Second-order bounds on the C3–C4 π bond order in 2-naphthol

2-Naphthol, C₁₀H₈O, has the SMILES Oc1ccc2ccccc2c1, whose order numbers its heavy atoms. It is held planar, with these (y, z) in Å: O1 (−0.84, 3.53), C2 (−0.31, 2.27), C3 (1.09, 2.05), C4 (1.59, 0.77), C5 (0.72, −0.36), C6 (1.21, −1.69), C7 (0.34, −2.76), C8 (−1.06, −2.54), C9 (−1.56, −1.26), C10 (−0.69, −0.13), C11 (−1.19, 1.20), H on O1 (−0.11, 4.17). The other hydrogens lie on the outer bisectors, with C–H = 1.09 Å. Ĥ is the Coulomb Hamiltonian of 8 of its 12 valence π electrons (68 electrons in all are frozen) in 8 orbitals: π₃² π₄² π₅² π₆² of Hartree–Fock (RHF) in 6-31G, and the lowest 4 of the 5 virtual π combinations closest to the STO-3G space. Its rounded integrals define a finite-basis problem, not the continuum one. Energies are in Eh, with totals counted from E(RHF) = −458.039 Eh. The Fock levels are π₃ −0.435 (20% on C3), π₄ −0.383 (20% on C11), π₅ −0.317 (23% on C3), π₆ −0.280 (21% on C11), π₇ 0.165 (20% on C4), π₈ 0.209 (22% on C10), π₉ 0.287 (17% each on C6 and C9) and π₁₀ 0.370 (19% on C2). Percentages are uncertified weights of orbitals on atoms and, below, of vectors in excitations i → a of the RHF determinant (only the largest are listed).

ψ is the lowest of 1764 ¹A′ states (in Cs), and A is the C3–C4 π bond order, ½(u†v + v†u) summed over spin, for their atomic p_x orbitals u and v. Operators are projected on these states. Atomic orbitals are the valence STO-3G functions, projected on all valence π orbitals, inactive ones included, and Löwdin-orthogonalized. Enclose ⟨A⟩ in ψ with a width quadratic in the error of the trial states φ: configuration interaction truncated by excitation rank. A sharp floor under the second level may be used. Bounds are rounded outwards. Widths are taken from the printed bounds; other table entries, intermediate steps and diagnostics use unrounded values.

As exceptions, shares of the width and ratios quoted in the text come from the printed numbers. The bound s on the sine of φ's angle to ψ is rounded up.

The one-electron matrix of A has the rounded eigenvalues −0.426, 0 (×6), 0.421, and the frozen electrons add 0.146. Filling the unrounded ones from either end with 4 pairs gives A₋ = −0.71 ≤ A ≤ A₊ = 0.99. The second ¹A′ level (35% π₅ → π₇), rounded down, is β = 0.172. A verified Cholesky factorization of Ĥ − β plus a rank-one term proves that only ψ lies below it (this step needs the whole matrix, and is not timed below). Let E and a be the means in φ, r = (Ĥ − E)φ, σ = ‖r‖ and f = (A − a)φ. By Temple and Eckart, the sine of φ's angle to ψ is at most s = σ/√(σ² + (β − E)²).

For x ⊥ φ, subtracting [Ĥ, |x⟩⟨φ| − |φ⟩⟨x|] from A leaves ⟨A⟩ unchanged since ψ is an eigenstate (the hypervirial theorem). In φ, the mean becomes a′ = a − 2⟨r, x⟩ and the spread ρ = ‖f − Kx‖, where K is Ĥ − E projected off φ. Splitting ψ along and across φ then puts ⟨A⟩ between a′ ∓ 2sρ + s²(A∓ − a′ ∓ 2σ‖x‖), and solving Kx ≈ f removes the term linear in s.

CISDTQ5 has E = −0.0738 and σ = 0.01479, so s = 0.01479/√(0.01479² + 0.2458²) ≈ 0.0601. It has a = 0.72873, ‖f‖ = 0.3682 and ⟨r, f⟩ = 3.11×10⁻⁶. On f, K has mean 0.49107 and root mean square 0.55144, so the best multiple is x = (0.49107/0.55144²) f = 1.61 f, with ρ = 0.3682×√(1 − (0.49107/0.55144)²) ≈ 0.17. With x minimizing ρ among m vectors f, Kf, …:
m | ms | ρ | ‖x‖ | a′ | 2sρ | lower | upper
0 | – | 0.368 | 0 | 0.72873 | 0.0442 | 0.679 | 0.774
1 | 12 | 0.167 | 0.595 | 0.72872 | 0.0201 | 0.703 | 0.750
2 | 27 | 0.0888 | 0.848 | 0.72812 | 0.0107 | 0.712 | 0.740
4 | 47 | 0.0306 | 0.991 | 0.72861 | 0.00367 | 0.719 | 0.734
8 | 71 | 0.00348 | 1.03 | 0.72855 | 0.000418 | 0.7228 | 0.7301
16 | 110 | 2.34×10⁻⁵ | 1.03 | 0.72854 | 2.81×10⁻⁶ | 0.7232 | 0.7296

At m = 8 the bounds are 0.72855 − 0.000418 − 0.00360×(1.439 + 0.030) and 0.72855 + 0.000418 + 0.00360×(0.261 + 0.030). The two terms in ρ are then 11% of the width, against 93% at m = 0. The last x is 22% π₅ → π₇, 16% π₆ → π₈ and 9.4% π₅ → π₉, and its largest contributions to a′ − a are −3.6×10⁻⁵ (π₄² π₅² π₆² → π₇² π₈² π₉²), −2.5×10⁻⁵ (π₃ π₄² π₅ π₆² → π₇² π₈ π₉² π₁₀) and −2.0×10⁻⁵ (π₃ π₄ π₅² π₆² → π₇² π₈² π₉ π₁₀).

Diagonalization gives 0.728499, from which these errors are counted. Each row uses the first m within 15% of its best width, and the last column divides its width by 0.0344, the distance from RHF's 0.7629 to the uncertified true 0.7285 (A₋ or A₊ marks a bound no better than that):
φ | dimension | σ | s | error of a | of the last a′ | width at m = 0 | m used | lower | upper | relative width
RHF | 1 | 0.233 | 0.804 | 0.034 | 0.034 | 1.7 | 0 | −0.7 | A₊ | 49
CISD | 153 | 0.0832 | 0.327 | 0.0073 | 0.0026 | 0.65 | 8 | 0.55 | 0.78 | 6.7
CISDT | 569 | 0.0787 | 0.311 | 0.0063 | 0.0023 | 0.62 | 8 | 0.57 | 0.78 | 6.1
CISDTQ | 1195 | 0.0164 | 0.0665 | 0.00031 | 5.9×10⁻⁵ | 0.11 | 8 | 0.7215 | 0.7304 | 0.26
CISDTQ5 | 1611 | 0.0148 | 0.0601 | 0.00023 | 4.5×10⁻⁵ | 0.095 | 8 | 0.7228 | 0.7301 | 0.21
CISDTQ56 | 1747 | 0.00140 | 0.00570 | 2.2×10⁻⁶ | 2.9×10⁻⁷ | 0.0086 | 16 | 0.728452 | 0.728508 | 0.0016

For RHF the commutator gains less than 15%. From CISD to CISDTQ56, s falls 57-fold, the plain width 76-fold and the corrected one 4100-fold. The RHF value, 0.7628534, is first excluded by CISDTQ, and CISDTQ56 proves that correlation in this space lowers ⟨A⟩ by 0.034345 to 0.034402. Of the uncertified shift, −0.0344, changes of occupation (chiefly π₄ −0.046, π₅ −0.062, π₆ −0.082, π₇ +0.086 and π₈ +0.060) supply −0.0315. The other −0.0029 is off-diagonal, A_pq times the density matrix, with its largest terms from π₅–π₇ (2×0.0908×0.00862 ≈ 0.0016), π₆–π₈ (2×0.0636×0.0107 ≈ 0.0014) and π₅–π₆ (2×0.0909×(−0.00697) ≈ −0.0013).